Proving the ground-state spin of a linear bridge between formally t₂g² and t₂g³ ions as the hopping varies

The cluster has eight orbitals and nine electrons, with model parameters in eV:
- ions A and B: orbitals xz, yz and xy at ε = −3.8, with xz and yz raised by 0.5; U = 4, J = 0.8
- ligand L: orbitals x and y at ε = 0; no interaction
Each atom has Σ εᵢnᵢ + U Σ nᵢ↑nᵢ↓, plus Kanamori's (U − 5J/2)nᵢnⱼ − 2J Sᵢ·Sⱼ + J(c†ᵢ↑c†ᵢ↓cⱼ↓cⱼ↑ + h.c.) for each pair of its orbitals. The hopping −t Σσ (c†ᵢσ cⱼσ + h.c.) has t = 0.7 for A(xz)–L(x), A(yz)–L(y), B(xz)–L(x) and B(yz)–L(y).

Let H(λ) be this Hamiltonian with every hopping multiplied by λ. E(S) is the finite model's lowest energy with nine electrons and total spin S. Which spin is lowest at each point of 1.6 ≤ λ ≤ 2.4?

Lower bounds are rounded down, intervals where the spin is proved are rounded inwards, and those that contain a crossing outwards. Percentages come from the printed intervals.

Values on a grid prove nothing in between, but each E is a minimum of functions linear in λ, and so is concave. It therefore lies above the chord through any two lower bounds, between their points, and below the straight line ⟨H(λ)⟩ of any one trial state, whose slope is that state's hopping energy per unit λ. The lower bounds below come from verified Cholesky factorizations (the numbers of multiplets are 1344 for S = 3/2 and 216 for S = 5/2; 10 s in all), and the lines from the lowest state at each point, rounded upwards.

λ | E(3/2) ≥ | line above E(3/2) | E(5/2) ≥ | line above E(5/2) | other spins ≥
1.6 | −13.7131 | −10.2586 − 2.159λ | −13.8059 | −10.4067 − 2.1243λ | −13.5836
2.2 | −15.1227 | −9.5408 − 2.5371λ | −15.1487 | −10.0032 − 2.3388λ | −14.9834
2.32 | −15.4316 | −9.3734 − 2.6112λ | −15.4315 | −9.9257 − 2.3731λ | −15.2924
2.4 | −15.6424 | −9.2578 − 2.6602λ | −15.6222 | −9.875 − 2.3946λ | −15.5035

The lines above E(5/2) from λ = 1.6 and 2.2 meet at λ ≈ 1.88112, at a height of −14.4028. The nearest rival chord, under E(3/2), is at −14.3735 there and clears both ends too, so S = 5/2 on that whole interval. Between λ = 2.2 and 2.32, the chord under E(3/2) minus the line −10.0032 − 2.3388λ above E(5/2) goes from 0.02586 to −0.002384, which gives S = 5/2 from 2.2 up to 2.309. Between λ = 2.4 and 2.32, the chord under E(5/2) minus the line −9.2578 − 2.6602λ above E(3/2) goes from 0.02008 to −0.002036, which gives S = 3/2 from 2.4 down to 2.328. The points were chosen one at a time, each near the middle of a long stretch that was still open. Using every interval's chords and the lines from its two ends, they decide this much:

point added | proved | share of the range left open
1.6 and 2.4 | S = 5/2 on (1.6, 1.921); S = 3/2 on (2.349, 2.4) | 54%
2.2 | S = 5/2 on (1.6, 2.3); S = 3/2 on (2.332, 2.4) | 4.0%
2.32 | S = 5/2 on (1.6, 2.3184); S = 3/2 on (2.3206, 2.4) | 0.28%

The sextet and the quartet cross somewhere in 2.3184 ≤ λ ≤ 2.3206. At λ = 2.32 their lines' slopes are −2.3731 and −2.6112, so raising λ favours the quartet.